# Turning a rounded numerical certificate into a proof: one C–C σ bond and one lone pair of the molecule CC=C(C)Cl with its C3–C4 bond stretched to 3.15 Å

The molecule C₄H₇Cl (SMILES CC=C(C)Cl, with its heavy atoms numbered from the left), with its C3–C4 bond stretched from 1.49 to 3.15 Å. We keep 4 electrons in 3 atom-centred combinations of RHF/6-31G orbitals, and freeze the other 44. They are 1 = sp(C3→C4), 2 = p(C4→C3), 3 = p(Cl).

H = Σ h_pq E_pq + ½ Σ (pq|rs) (E_pq E_rs − δ_qr E_ps), where E_pq = a†_p↑ a_q↑ + a†_p↓ a_q↓. It is defined by these rounded integrals, in units of 10 millihartree, with h_pq = h_qp and (pq|rs) = (qp|rs) = (rs|pq). Any others are zero.
h11 = −135, h22 = −92, h33 = −140, h12 = −7, h13 = −5
(11|11) = 65, (11|22) = 24, (11|33) = 25, (22|22) = 54, (22|33) = 15, (33|33) = 53
(11|12) = −1, (22|12) = −1

Proved bounds are rounded outwards, and the gaps between them come from the printed numbers. Means, estimates and other approximate numbers below are rounded one at a time, so a list of them can miss its exact total in the last digit, and one that shows as zero may just be small.

Let E be the lowest energy of 4 electrons with total spin 0. A numerical solver can find a sum of squares that nearly equals H − L, but its output is inexact, so it proves nothing as it stands. The aim is to repair it while giving up as little of L as possible. We keep very few digits here, so that the cost of each step shows.

## A trial state

H is small enough to diagonalize numerically, so we use the ground state and its energy to choose a short trial state, allowing up to nine configurations and 30 determinants in all. For an upper bound, mix these configurations, where |↑↓2⟩ means a†_1↑ a†_2↓ a†_3↑ a†_3↓ acting on the vacuum, and so on:
φ1 = |↑↓2⟩ − |↓↑2⟩
φ2 = |202⟩
φ3 = |022⟩
φ4 = |2↑↓⟩ − |2↓↑⟩
φ5 = |↑2↓⟩ − |↓2↑⟩
The determinant |↑↓2⟩ has the energy −135 − 92 − 2·140 + 53 + 24 + 2·25 + 2·15 = −350. By the Slater–Condon rules, the lower triangle of ⟨φi|H + 350|φj⟩ is
φ1: 0
φ2: −16, 18
φ3: −16, 0, 53
φ4: 10, 0, 0, 52
φ5: 0, 0, −10, 18, 96
Take ψ = 50 φ1 + 31 φ2 + 14 φ3 − 8 φ4 + 3 φ5. Then ⟨ψ|H + 350|ψ⟩ = −49826 and ⟨ψ|ψ⟩ = 6303, so E ≤ −350 − 49826/6303 ≤ −357.90.

## The solver's answer

Let e_pqrs = E_pq E_rs − δ_qr E_ps, n_p = E_pp and T_pq = E_pq + E_qp, with numbers in place of subscripts, as in e1123, let N count the electrons, and let S² be the square of their total spin. P_pp = a_p↓ a_p↑ and P_pq = a_q↓ a_p↑ + a_p↓ a_q↑ remove singlet pairs. R_pq = (√2 a_q↑ a_p↑, a_q↓ a_p↑ + a_q↑ a_p↓, √2 a_q↓ a_p↓) removes a triplet pair. Products of vectors are summed over their components. We give the solver a small penalty, refined over three runs, that favours using fewer operators. Here we let the solver use only the P and R and their adjoints. The solver says that H − L ≈ Σ G_XY X†Y + Z, with L = −357.91, where
Z = (N − 4)(−69.6 + 12.6 n1 + 4.3 n2 + 9.3 n3 + 1.5 T12 + 0.1 T13 − 2 T23)
vanishes on the states in question. G should be positive semidefinite, which would make the first part a sum of squares. It has these blocks, shown by their lower triangles.

Block 1:
P11: 21
P22: −3.8, 41.4
P33: 0.6, 0.1, 0
P12: −6, −4.4, −0.2, 2.4
P13: −3.3, 0.6, −0.1, 0.9, 0.5
P23: 0.9, 1, 0, −0.4, −0.1, 0.1

Block 2:
R12: 2.9
R23: 0.5, 0.1

Block 3:
P11†: 18.9
P22†: 3.8, 3.9
P33†: −0.6, −0.1, 34.3
P12†: 3.4, 1.9, 0.2, 1.1
P13†: 3.1, −0.6, −0.1, 0.1, 1
P23†: −0.9, 1, 2, 0.3, −0.6, 0.6

Block 4:
R12†: 0.7
R13†: 1, 1.6
R23†: −0.4, −0.8, 0.6

## What is wrong with it

First, the identity isn't exact. To find the error ε = H − L − Z − Σ G X†Y, put everything in normal order, using
P_pr†P_qs = e_pqrs + e_psrq, halved for each P with two equal indices
R_pr†R_qs = e_pqrs − e_psrq
The adjoints of P and R give the same two-electron terms, along with one-electron terms and constants from their commutators. An operator and its adjoint have the same mean in a real state, so we count them together. For example, here are a few coefficients in H, less those in Z and in each block that has them:
e1111: 32.5 − 12.6 − 10.5 − 9.45 = −0.05
e1221: −2.4 + 2.9 − 1.1 + 0.7 = 0.1
e1322: −0.2 + 0.8 + 1 − 0.6 − 0.8 = 0.2
e1333: −0.2 + 0.2 + 0.2 = 0.2
e3333: 26.5 − 9.3 − 17.15 = 0.05
Altogether,
ε = −0.39 + 0.3 E11 − 0.4 E12 − 0.4 E13 + 0.2 E23 − 0.05 e1111 + 0.2 e1112 + 0.2 e1113 + 0.1 e1221 + 0.2 e1322 + 0.1 e1331 − 0.2 e1332 + 0.2 e1333 + 0.05 e2222 + 0.05 e3333

Second, an optimal G has eigenvalues at zero, and rounding pushes some of them below it. The blocks' lowest eigenvalues, rounded down and checked exactly, are −0.083, 0.013, −0.012 and 0.012.

## The crudest repair

The mean of each E is at most 2 in size, and that of each e at most 4. Adding up the sizes of the coefficients gives ε ≥ −0.39 − 2·1.3 − 4·1.35 = −8.39. A block whose lowest eigenvalue is −η is at least −η Σ X†X, and each X†X is at most its largest eigenvalue:
block 1: Σ X†X ≤ 1 + 1 + 1 + 2 + 2 + 2 = 9
block 3: Σ X†X ≤ 1 + 1 + 1 + 2 + 2 + 2 = 9
So E ≥ −357.91 − 8.39 − 9·0.083 − 9·0.012 = −367.155.

## Using the number of pairs

That allows every term of ε to be as bad as the limits of 2 and 4 permit, all at once, although its mean in ψ is only about −0.04. A better way is to treat ε like a Hamiltonian. For a fixed number of particles it is a constant plus a sum over pairs, with its one-particle part shared among each particle's partners. So it is at least that constant, plus the number of singlet pairs times the lowest singlet eigenvalue of that two-particle matrix, and the same for triplets. Here the electrons form 3 singlet and 3 triplet pairs, and the 2 holes 1 and 0. With the eigenvalues rounded down,
by electrons, ε ≥ −0.39 − 3·0.134 − 3·0.067 = −0.993
by holes, ε ≥ −0.09 − 0.265 = −0.355

The same method applies to the sum of the terms −η Σ X†X, whose mean in ψ is about −0.42. By electrons, it is at least −0.108 − 3·0.166 + 3·0.024 = −0.534. By holes, it is at least −0.747 + 0.308 = −0.439. So E ≥ −357.91 − 0.355 − 0.439 = −358.704.

## Letting the pair blocks absorb the errors

An error only matters in the directions where G is nearly zero. Elsewhere G can absorb it for nothing. The blocks of P and R are themselves a two-particle matrix for electrons, and those of their adjoints are one for holes. So add ε, and the terms −η Σ X†X of all the other blocks, to one of these before taking its lowest eigenvalues.
With blocks 1 and 2, by electrons, the sum is at least −0.498 − 3·0.016 + 3·0.009 = −0.519.
With blocks 3 and 4, by holes, the sum is at least −0.837 + 0.307 = −0.53.
So E ≥ −357.91 − 0.519 = −358.429.
We try the remaining repairs only by electrons.

## Raising only the cheap diagonal entries

Adding η to every diagonal entry of a block costs η times the mean of Σ X†X. It may be cheaper to raise only the entries that its negative directions need, and among those to prefer an X†X with a small mean in ψ.
In block 3 the means are about 0.03, 0.15, 0.00, 1.59, 0.01 and 0.04. Adding 0.02 for P22†, 0.01 for P13† and 0.02 for P23† makes it positive.
With these in place of the terms in η, the sum by electrons is at least −0.47 − 3·0.027 = −0.551. So E ≥ −357.91 − 0.551 = −358.461.

## Writing out the squares instead

Another way to make a block positive is to write it as explicit squares. Complete the square on its largest diagonal entry, round the coefficients, and repeat until only rounding errors are left. Squares are positive however they are rounded, and what is left of the block joins ε.
block 3: 34.3|P33† − 0.02 P11† + 0.01 P12† + 0.06 P23†|² + 18.9|P11† + 0.2 P22† + 0.18 P12† + 0.16 P13† − 0.05 P23†|² + 3.14|P22† + 0.39 P12† − 0.38 P13† + 0.38 P23†|²
With no terms in η, the sum by electrons is then at least −0.309292 − 3·0.106 − 3·0.04 = −0.747292. So E ≥ −357.91 − 0.747292 = −358.657292.

## What each repair costs

| repair | loss from L, in millihartree |
| --- | --- |
| adding up the sizes | 92.4 |
| counting pairs | 7.94 |
| absorbing the errors | 5.19 |
| raising only the cheap entries | 5.51 |
| writing out the squares | 7.47 |

## Result

So, rounding outwards, −358.43 ≤ E ≤ −357.90 is proved for this Hamiltonian. The window is 0.53 wide (about 5.3 millihartree). Diagonalizing in floating point gives E ≈ −357.91, which isn't part of the proof.

# The same method for the π electrons of thionitrous acid with its N–O bond stretched to 1.40 Å

Thionitrous acid (HNOS, SMILES SN=O), with its N–O bond stretched from 1.20 to 1.40 Å. We keep 4 electrons in 3 atom-centred combinations of RHF/6-31G orbitals, and freeze the other 28. They are 1 = p(S), 2 = p(N), 3 = p(O).

H = Σ h_pq E_pq + ½ Σ (pq|rs) (E_pq E_rs − δ_qr E_ps), where E_pq = a†_p↑ a_q↑ + a†_p↓ a_q↓. It is defined by these rounded integrals, in millihartree, with h_pq = h_qp and (pq|rs) = (qp|rs) = (rs|pq). Any others are zero.
h11 = −1330, h22 = −1432, h33 = −1483, h12 = −87, h23 = −94
(11|11) = 483, (11|22) = 276, (11|33) = 186, (22|22) = 736, (22|33) = 340, (33|33) = 786
(12|12) = 2, (23|23) = 4
(11|12) = −1, (11|13) = 1, (11|23) = −2, (22|12) = −8, (22|13) = 3, (22|23) = −16, (33|12) = −1, (33|13) = 3, (33|23) = −14
(12|23) = 1

Let E be the lowest energy of 4 electrons with total spin 0.

## A trial state

H is small enough to diagonalize numerically, so we use the ground state and its energy to choose a short trial state, allowing up to nine configurations and 30 determinants in all. For an upper bound, mix these configurations, where |2↑↓⟩ means a†_1↑ a†_1↓ a†_2↑ a†_3↓ acting on the vacuum, and so on:
φ1 = |2↑↓⟩ − |2↓↑⟩
φ2 = |202⟩
φ3 = |220⟩
φ4 = |↑2↓⟩ − |↓2↑⟩
φ5 = |↑↓2⟩ − |↓↑2⟩
φ6 = |022⟩
The determinant |2↑↓⟩ has the energy −2·1330 − 1432 − 1483 + 483 + 2·276 + 2·186 + 340 − 2 = −3830. By the Slater–Condon rules, the lower triangle of ⟨φi|H + 3830|φj⟩ is
φ1: 8
φ2: −224, 217
φ3: −228, 4, 625
φ4: 194, −2, 12, 602
φ5: −10, −180, 0, 252, 428
φ6: 0, 2, 0, 16, −194, 874
Take ψ = 50 φ1 + 39 φ2 + 15 φ3 − 16 φ4 + 17 φ5 + 3 φ6. Then ⟨ψ|H + 3830|ψ⟩ = −1161856 and ⟨ψ|ψ⟩ = 7845, so E ≤ −3830 − 1161856/7845 ≤ −3978.1.

## The solver's answer

S_pq = ½ a_p† σ a_q, with σ the Pauli matrices, is a spin vector. The solver says that H − L ≈ Σ G_XY X†Y + Z, with L = −3978.2, where
Z = (N − 4)(−875 + 18 n1 + 296 n2 + 296 n3 − T12 + 29 T13 − 10 T23) − 22 S²
vanishes on the states in question. G should be positive semidefinite, which would make the first part a sum of squares. It has these blocks, shown by their lower triangles.

Block 1:
P11†: 423
P22†: 17, 1
P33†: 38, 2, 49
P12†: 2, 0, 0, 0
P13†: −14, −1, −4, 0, 1
P23†: 21, 1, 8, 0, −1, 2

Block 2:
n1: 0
E12: 0, 4
E13: 4, 2, 37
E21: 0, −5, −5, 6
n2: −1, 16, 9, −20, 65
E23: 1, −4, 8, 4, −16, 7
E31: 0, −6, −6, 7, −22, 5, 8
E32: 0, 12, 6, −14, 47, −12, −16, 34
n3: 0, −17, −12, 21, −67, 16, 23, −48, 70

Block 3:
S11: 6
S12: 1, 84
S13: 29, −34, 259
S21: 2, 4, 19, 2
S22: 9, 3, 34, 2, 13
S23: 8, −21, 92, 7, 8, 35
S31: −6, −4, 18, 3, −11, 12, 24
S32: 25, 7, 2, −6, 42, −17, −72, 233
S33: −2, −30, 29, 1, −6, 16, 15, −43, 19

## What is wrong with it

First, the identity isn't exact. To find the error ε = H − L − Z − Σ G X†Y, put everything in normal order, using
P_pr†P_qs = e_pqrs + e_psrq, halved for each P with two equal indices
E_qp†E_rs = e_pqrs + δ_qr E_ps
S_qp†S_rs = ¾ δ_qr E_ps − ¼ e_pqrs − ½ e_psrq
For example, here are a few coefficients in H, less those in Z and in each block that has them:
e1113: 2 − 58 + 28 − 8 + 34.5 = −1.5
e1322: 6 − 58 + 26 + 25.5 = −0.5
e2222: 368 − 312.5 − 0.5 − 65 + 9.75 = −0.25
e2333: −28 + 20 − 16 + 64 − 40.5 = −0.5
e3333: 393 − 312.5 − 24.5 − 70 + 14.25 = 0.25
Altogether,
ε = −0.8 + 1.5 E11 − 2.5 E12 − 0.5 E13 − 2.5 E23 − 0.25 E33 + 0.5 e1112 − 1.5 e1113 + 0.5 e1122 − 0.5 e1123 + 0.5 e1133 + e1212 + 2.5 e1213 + 0.5 e1221 + 1.5 e1222 − 0.5 e1231 − 0.5 e1232 − 0.5 e1233 + e1313 − 0.5 e1322 − e1323 + 0.75 e1331 − e1332 − 0.25 e2222 − e2223 + 0.5 e2323 − 0.5 e2333 + 0.25 e3333

Second, an optimal G has eigenvalues at zero, and rounding pushes some of them below it. The blocks' lowest eigenvalues, rounded down and checked exactly, are −0.12, −1.03 and −0.83.

## The crudest repair

Adding up the sizes of the coefficients gives ε ≥ −0.8 − 2·7.25 − 4·17.25 = −84.3. A block whose lowest eigenvalue is −η is at least −η Σ X†X, and each X†X is at most its largest eigenvalue:
block 1: Σ X†X ≤ 1 + 1 + 1 + 2 + 2 + 2 = 9
block 2: Σ X†X ≤ 4 + 2 + 2 + 2 + 4 + 2 + 2 + 2 + 4 = 24
block 3: Σ X†X ≤ 0.75 + 1.5 + 1.5 + 1.5 + 0.75 + 1.5 + 1.5 + 1.5 + 0.75 = 11.25
So E ≥ −3978.2 − 84.3 − 9·0.12 − 24·1.03 − 11.25·0.83 = −4097.6375.

## Using the number of pairs

That allows every term of ε to be as bad as the limits of 2 and 4 permit, all at once, although its mean in ψ is only about 0.4. A better way is to treat ε like a Hamiltonian. Here the electrons form 3 singlet and 3 triplet pairs, and the 2 holes 1 and 0. With the eigenvalues rounded down,
by electrons, ε ≥ −0.8 − 3·2.9 − 3·0.24 = −10.22
by holes, ε ≥ 3.2 − 5.93 = −2.73

The same method applies to the sum of the terms −η Σ X†X, whose mean in ψ is about −15.1. By electrons, it is at least −1.08 − 3·4.12 − 3·0.59 = −15.21. By holes, it is at least −12.36 − 2.73 = −15.09. So E ≥ −3978.2 − 2.73 − 15.09 = −3996.02.

## Letting the pair blocks absorb the errors

The blocks of P and R are themselves a two-particle matrix for electrons, and those of their adjoints are one for holes. So add ε, and the terms −η Σ X†X of all the other blocks, to one of these before taking its lowest eigenvalues.
With block 1, by holes, the sum is at least −9.16 − 6.15 = −15.31.
So E ≥ −3978.2 − 15.31 = −3993.51.

## Raising only the cheap diagonal entries

In block 2 the means are about 3.58, 0.21, 0.21, 1.17, 1.09, 1.74, 0.83, 1.40 and 1.78. Adding 1.2 for n1, 1.2 for E12, 0.9 for E13, 0.9 for E21, 1.5 for n2, 0.6 for E23, 1 for E31 and 0.5 for E32 makes it positive.
In block 3 the means are about 0.10, 0.05, 0.06, 0.77, 0.53, 0.35, 0.52, 0.09 and 0.53. Adding 1.6 for S11, 0.8 for S21, 0.2 for S22, 0.6 for S23, 0.4 for S31 and 0.9 for S33 makes it positive.
With these in place of the terms in η, the sum by holes is at least −7.6 − 5.52 = −13.12. So E ≥ −3978.2 − 13.12 = −3991.32.

## Writing out the squares instead

block 2: 70|n3 − 0.24 E12 − 0.17 E13 + 0.3 E21 − 0.96 n2 + 0.23 E23 + 0.33 E31 − 0.69 E32|² + 35|E13 + 0.11 n1 − 0.02 E12 − 0.04 E21 − 0.07 n2 + 0.31 E23 − 0.06 E31 − 0.06 E32|²
block 3: 259|S13 + 0.11 S11 − 0.13 S12 + 0.07 S21 + 0.13 S22 + 0.36 S23 + 0.07 S31 + 0.01 S32 + 0.11 S33|² + 233|S32 + 0.11 S11 + 0.03 S12 − 0.03 S21 + 0.18 S22 − 0.08 S23 − 0.31 S31 − 0.19 S33|² + 79.4|S12 + 0.05 S11 + 0.08 S21 + 0.08 S22 − 0.1 S23 + 0.01 S31 − 0.31 S33|²
With no terms in η, the sum by holes is then at least −1.472 − 0.29 = −1.762. So E ≥ −3978.2 − 1.762 = −3979.962.

## What each repair costs

| repair | loss from L, in millihartree |
| --- | --- |
| adding up the sizes | 119 |
| counting pairs | 17.8 |
| absorbing the errors | 15.3 |
| raising only the cheap entries | 13.1 |
| writing out the squares | 1.76 |

## Result

So, rounding outwards, −3980.0 ≤ E ≤ −3978.1 is proved for this Hamiltonian. The window is 1.9 millihartree wide. Diagonalizing in floating point gives E ≈ −3978.1, which isn't part of the proof.

# The same method for 6 electrons in 4 orbitals of methylglyoxal with its C2–O3 bond stretched to 1.85 Å

Methylglyoxal (C₃H₄O₂, SMILES CC(=O)C=O, with its heavy atoms numbered from the left), with its C2–O3 bond stretched from 1.20 to 1.85 Å. We keep 6 electrons in 4 localized RHF/6-31G orbitals, and freeze the other 32. Filled in the mean field: 1 = s(O3), 2 = p(O3), 3 = p′(O3). Empty: 4 = σ*(C2–O3). Only the repulsion integrals that round to at least 20 millihartree in size are kept, and the mean field of the others is included in h.

H = Σ h_pq E_pq + ½ Σ (pq|rs) (E_pq E_rs − δ_qr E_ps), where E_pq = a†_p↑ a_q↑ + a†_p↓ a_q↓. It is defined by these rounded integrals, in units of 5 millihartree, with h_pq = h_qp and (pq|rs) = (qp|rs) = (rs|pq). Any others are zero.
h11 = −906, h22 = −768, h33 = −742, h44 = −670, h14 = −5
(11|11) = 160, (11|22) = 150, (11|33) = 143, (11|44) = 132, (22|22) = 153, (22|33) = 132, (22|44) = 124, (33|33) = 140, (33|44) = 120, (44|44) = 132
(12|12) = 30, (13|13) = 28, (14|14) = 23, (23|23) = 7, (24|24) = 6, (34|34) = 6
(11|14) = 5, (44|14) = −8

Let E be the lowest energy of 6 electrons with total spin 0.

## A trial state

H is small enough to diagonalize numerically, so we use the ground state and its energy to choose a short trial state, allowing up to nine configurations and 30 determinants in all. For an upper bound, mix these configurations, where |2220⟩ means a†_1↑ a†_1↓ a†_2↑ a†_2↓ a†_3↑ a†_3↓ acting on the vacuum, and so on:
φ1 = |2220⟩
φ2 = |0222⟩
φ3 = |2202⟩
φ4 = |2022⟩
The determinant |2220⟩ has the energy −2·906 − 2·768 − 2·742 + 160 + 153 + 140 + 4·150 + 4·143 + 4·132 − 2·30 − 2·28 − 2·7 = −2809. By the Slater–Condon rules, the lower triangle of ⟨φi|H + 2809|φj⟩ is
φ1: 0
φ2: 23, 340
φ3: 6, 28, 72
φ4: 6, 30, 7, 71
Take ψ = 50 φ1 − 3 φ2 − 3 φ3 − 3 φ4. Then ⟨ψ|H + 2809|ψ⟩ = −4983 and ⟨ψ|ψ⟩ = 2527, so E ≤ −2809 − 4983/2527 ≤ −2810.97.

## The solver's answer

Here we let the solver use only one-electron operators and the adjoints of the P and R. The solver says that H − L ≈ Σ G_XY X†Y + Z, with L = −2810.99, where
Z = (N − 6)(−406.2 + 63.7 n1 + 69.4 n2 + 65.3 n3 + 61.8 n4 + 0.1 T14) − 8.3 S²
vanishes on the states in question. G should be positive semidefinite, which would make the first part a sum of squares. It has these blocks, shown by their lower triangles.

Block 1:
P11†: 59.4
P22†: 30, 20.3
P33†: 28, 19.4, 19.7
P44†: 6.6, 3.9, 3.7, 0.8
P14†: 0.3, 0, 0, 0, 0

Block 2:
P12†: 4
P24†: 0.1, 0

Block 3:
R14†: 44

Block 4:
R34†: 0.3

Block 5:
n1: 0
E14: 0.5, 83.4
n2: 0, −0.1, 0
E41: 0, 4.9, 0, 0.3
n4: 0, −0.4, 0, 0, 0

Block 6:
E23: 6.2
E32: −6.2, 6.2

Block 7:
S11: 26.1
S14: −5.7, 77.2
S22: −17.8, 0, 12.3
S33: −19.7, −0.1, 13.7, 15.2
S41: 0.2, −4.4, 0.1, 0.1, 0.3
S44: 5.7, 10.9, −4.5, −5, −0.6, 3.2

Block 8:
S12: 0
S21: 0, 0
S24: 0.1, 0.1, 26.9
S42: 0, 0, −1.4, 0.1

Block 9:
S31: 0
S34: 0.1, 27.9
S43: 0, −1.5, 0.1

## What is wrong with it

First, the identity isn't exact.
For example, here are a few coefficients in H, less those in Z and in each block that has them:
e1422: −0.2 − 0.2 + 0.2 + 0.05 + 0.1 = −0.05
e1441: 23 − 8.3 + 44 − 83.7 + 25.075 = 0.075
e2442: 6 − 8.3 − 4.5 + 6.75 = −0.05
e3333: 70 − 71.525 − 9.85 + 11.4 = 0.025
e3344: 120 − 131.25 − 0.3 − 2.5 + 14 = −0.05
Altogether,
ε = −0.21 + 0.225 E11 − 0.05 E14 + 0.225 E22 − 0.15 E33 + 0.325 E44 − 0.05 e1111 − 0.05 e1114 − 0.15 e1122 − 0.05 e1144 − 0.1 e1221 − 0.05 e1224 + 0.15 e1242 + 0.05 e1334 − 0.05 e1422 − 0.1 e1433 + 0.075 e1441 + 0.05 e1444 − 0.05 e2222 − 0.1 e2244 − 0.05 e2442 + 0.025 e3333 − 0.05 e3344 + 0.05 e3434 − 0.025 e4444

Second, an optimal G has eigenvalues at zero, and rounding pushes some of them below it. The blocks' lowest eigenvalues, rounded down and checked exactly, are −0.019, −0.003, 44, 0.3, −0.036, 0, −0.047, −0.003 and −0.002.

## The crudest repair

Adding up the sizes of the coefficients gives ε ≥ −0.21 − 2·0.975 − 4·1.275 = −7.26. A block whose lowest eigenvalue is −η is at least −η Σ X†X, and each X†X is at most its largest eigenvalue:
block 1: Σ X†X ≤ 1 + 1 + 1 + 1 + 2 = 6
block 2: Σ X†X ≤ 2 + 2 = 4
block 5: Σ X†X ≤ 4 + 2 + 4 + 2 + 4 = 16
block 7: Σ X†X ≤ 0.75 + 1.5 + 0.75 + 0.75 + 1.5 + 0.75 = 6
block 8: Σ X†X ≤ 1.5 + 1.5 + 1.5 + 1.5 = 6
block 9: Σ X†X ≤ 1.5 + 1.5 + 1.5 = 4.5
So E ≥ −2810.99 − 7.26 − 6·0.019 − 4·0.003 − 16·0.036 − 6·0.047 − 6·0.003 − 4.5·0.002 = −2819.261.

## Using the number of pairs

That allows every term of ε to be as bad as the limits of 2 and 4 permit, all at once, although its mean in ψ is only about −0.16. A better way is to treat ε like a Hamiltonian. Here the electrons form 6 singlet and 9 triplet pairs, and the 2 holes 1 and 0. With the eigenvalues rounded down,
by electrons, ε ≥ −0.21 − 6·0.182 − 9·0.082 = −2.04
by holes, ε ≥ −0.41 − 0.018 = −0.428

The same method applies to the sum of the terms −η Σ X†X, whose mean in ψ is about −0.46. By electrons, it is at least −0.126 − 6·0.082 − 9·0.03 = −0.888. By holes, it is at least −0.432 − 0.043 = −0.475. So E ≥ −2810.99 − 0.428 − 0.475 = −2811.893.

## Letting the pair blocks absorb the errors

The blocks of P and R are themselves a two-particle matrix for electrons, and those of their adjoints are one for holes. So add ε, and the terms −η Σ X†X of all the other blocks, to one of these before taking its lowest eigenvalues.
With blocks 1, 2, 3 and 4, by holes, the sum is at least −0.842 + 0.072 = −0.77.
So E ≥ −2810.99 − 0.77 = −2811.76.

## Raising only the cheap diagonal entries

In block 5 the means are about 3.99, 0.01, 3.99, 1.98 and 0.04. Adding 0.03 for n1, 0.01 for n2, 0.05 for E41 and 0.1 for n4 makes it positive.
In block 7 the means are about 0.00, 0.01, 0.00, 0.00, 1.48 and 0.00. Adding 0.08 for S22 and 0.06 for S44 makes it positive.
In block 8 the means are about 0.01, 0.01, 0.01 and 1.48. Adding 0.01 for S12 and 0.01 for S21 makes it positive.
In block 9 the means are about 0.01, 0.01 and 1.48. Adding 0.01 for S31 makes it positive.
With these in place of the terms in η, the sum by holes is at least −0.97 + 0.352 = −0.618. So E ≥ −2810.99 − 0.618 = −2811.608.

## Writing out the squares instead

block 5: 83.4|E14 + 0.01 n1 + 0.06 E41|²
block 7: 77.2|S14 − 0.07 S11 − 0.06 S41 + 0.14 S44|² + 25.7|S11 − 0.69 S22 − 0.77 S33 + 0.25 S44|²
block 8: 26.9|S24 − 0.05 S42|²
block 9: 27.9|S34 − 0.05 S43|²
With no terms in η, the sum by holes is then at least −0.44336 − 1.03 = −1.47336. So E ≥ −2810.99 − 1.47336 = −2812.46336.

## What each repair costs

| repair | loss from L, in millihartree |
| --- | --- |
| adding up the sizes | 41.4 |
| counting pairs | 4.51 |
| absorbing the errors | 3.85 |
| raising only the cheap entries | 3.09 |
| writing out the squares | 7.37 |

## Result

So, rounding outwards, −2811.61 ≤ E ≤ −2810.97 is proved for this Hamiltonian. The window is 0.64 wide (about 3.2 millihartree). Diagonalizing in floating point gives E ≈ −2810.99, which isn't part of the proof.